Confining the equilibrium size of ³A₂u in two electrons on four charges 1/2 (square)

Two electrons move in the continuum around fixed point charges: X(1), X(2), X(3) and X(4) go round a square of side R. In atomic units Ĥ = h₁ + h₂ + 1/r₁₂ + C/R, with h = −∇²/2 − (1/2)/r_X(1) − (1/2)/r_X(2) − (1/2)/r_X(3) − (1/2)/r_X(4). Here C/R is the centres' exact repulsion, so C is 4·(1/4)/1 + 2·(1/4)/1.414 ≈ 1.354. The point group is D4h, with X(1) at (0.71, 0, 0)R, X(2) at (0, 0.71, 0)R, X(3) at (−0.71, 0, 0)R and X(4) at (0, −0.71, 0)R. E(R) is the lowest level in ³A₂u (transforming like z). Where is its minimum, with the shape held fixed?

Bounds are rounded outwards (lower ones down, upper ones up), C is rounded down in the bound for small R, and each chord's constant term comes from its rounded slope. Gaps and percentages come from the printed numbers, and the gaps are rounded up.

At each size, h is replaced by certified lower bounds on its levels, and 1/r₁₂ by the smaller (Q r₁₂ Q)⁻¹ on a set Q of orbital pairs. That is Bazley's lower bound on E, and it also gives a ρ below the next level. A normalized ψ of K correlated Gaussians gives the upper bound λ, with residual r = (Ĥ − λ)ψ. For a shift c that makes Ĥ + c positive, (Ĥ − E)(Ĥ − ρ)/(Ĥ + c) ≥ 0. This weighted form of Temple's inequality puts E within the gap μ(ρ + c)/(ρ − λ) of λ, for a certified μ ≥ ⟨r|(Ĥ + c)⁻¹|r⟩, rounded up far enough to cover the rounding of λ. An uncertified scan with a small basis locates the well and guides the choice of sizes. At R = 2.78, where ρ = −0.304 and c = 1.484:

K | λ | weighted gap
8 | −0.3275 | 0.000751·1.18/0.0235 ≤ 0.0378
16 | −0.32782 | 0.000113·1.18/0.02382 ≤ 0.00560
32 | −0.327870 | 1.49×10⁻⁵·1.18/0.023870 ≤ 0.000737
64 | −0.327875 | 2.36×10⁻⁶·1.18/0.023875 ≤ 0.000117
128 | −0.3278761 | 4.06×10⁻⁷·1.18/0.0238761 ≤ 0.0000201

The well's lowest upper bound is U = −0.3278761, at R = 2.78. Other sizes, each with its own c, can do with fewer Gaussians where they lie well above that:

R | Bazley | ρ | K | λ | weighted gap | best lower bound L | seconds
1.2 | −0.1398 | −0.100 | 8 | −0.1375 | 0.00145·2.353/0.0375 ≤ 0.0910 | −0.1398 | 15
2.15 | −0.3169 | −0.278 | 16 | −0.31532 | 0.000120·1.403/0.03732 ≤ 0.00452 | −0.3169 | 18
2.62 | −0.3286 | −0.303 | 128 | −0.3272679 | 4.67×10⁻⁷·1.211/0.0242679 ≤ 0.0000234 | −0.3272913 | 150
2.74 | −0.3291 | −0.304 | 128 | −0.3278359 | 4.20×10⁻⁷·1.193/0.0238359 ≤ 0.0000211 | −0.3278570 | 130
2.78 | −0.3291 | −0.304 | 128 | −0.3278761 | 4.06×10⁻⁷·1.18/0.0238761 ≤ 0.0000201 | −0.3278962 | 140
2.825 | −0.3291 | −0.304 | 128 | −0.3278424 | 5.32×10⁻⁷·1.167/0.0238424 ≤ 0.0000261 | −0.3278685 | 140
2.91 | −0.3289 | −0.304 | 128 | −0.3275725 | 4.33×10⁻⁷·1.141/0.0235725 ≤ 0.0000210 | −0.3275935 | 130
3.35 | −0.3248 | −0.300 | 64 | −0.3230346 | 2.19×10⁻⁶·1.046/0.0230346 ≤ 0.0000995 | −0.3231341 | 54
6 | −0.2724 | −0.268 | 8 | −0.2712 | 0.000766·0.707/0.0032 ≤ 0.1693 | −0.2724 | 14
13 | −0.2170 | −0.218 | 8 | −0.204 | no bound | −0.2170 | 13
27 | −0.1944 | −0.195 | 8 | −0.179 | no bound | −0.1944 | 15
55 | −0.1771 | −0.178 | 8 | −0.162 | no bound | −0.1771 | 19

Scaling lengths by R turns R²Ĥ into a kinetic energy plus R times a fixed potential, so R²E is concave and lies above its chords. Between sizes a and b, R²(E − U) is therefore at least its own chord less |U|(R − a)(b − R). Give each size with L > U the reach w = R√((L − U)/|U|), rounded down. By Cauchy–Schwarz, E stays above U between two sizes whose reaches add up to more than the step between them:

R | L − U | w | w + next w, against the step
1.2 | 0.1880761 | 0.908 | 1.301 > 0.95
2.15 | 0.0109761 | 0.393 | 0.503 > 0.47
2.62 | 0.0005848 | 0.11 | 0.1309 > 0.12
2.74 | 0.0000191 | 0.0209 | —
2.78 | −0.0000201 | no reach | —
2.825 | 0.0000076 | 0.0136 | 0.099 > 0.085
2.91 | 0.0002826 | 0.0854 | 0.4874 > 0.44
3.35 | 0.0047420 | 0.402 | 2.862 > 2.65
6 | 0.0554761 | 2.46 | 10.01 > 7
13 | 0.1108761 | 7.55 | 24.75 > 14
27 | 0.1334761 | 17.2 | 54.4 > 28
55 | 0.1507761 | 37.2 | —

For small R, uniting the centres and dropping the electrons' repulsion (1s 2s, charge 2) gives E ≥ −2.5 + 1.3535/R, which is at least −0.25 up to R = 0.6. Its reach there is 0.292, and 1.2 > 0.6 joins it to R = 1.2. For large R, the lowest level of h is above −0.1497 at R = 55 and never falls on stretching (Lieb and Simon), so from there on E ≥ −0.2994 > U. Over all R, then, E is lowest between R = 2.74 and 2.825 (±1.5%). The chords there, rounded down to R²E ≥ 2.5181047 − 1.8173445R and 2.5614760 − 1.8329457R, keep E above −0.327900 and −0.327906, so that minimum is in [−0.327906, −0.3278761]. The minimum is between 0.0778761 and 0.077906 below separated centres with one 1s electron on a charge 1/2 and one 1s electron on another charge 1/2 (−1/8 − 1/8 = −0.25), a depth known to ±0.019%. Other ways of breaking up, or of changing shape, may lie lower. Bazley's bounds alone first exceed U at R = 2.15 and 3.35, going outwards.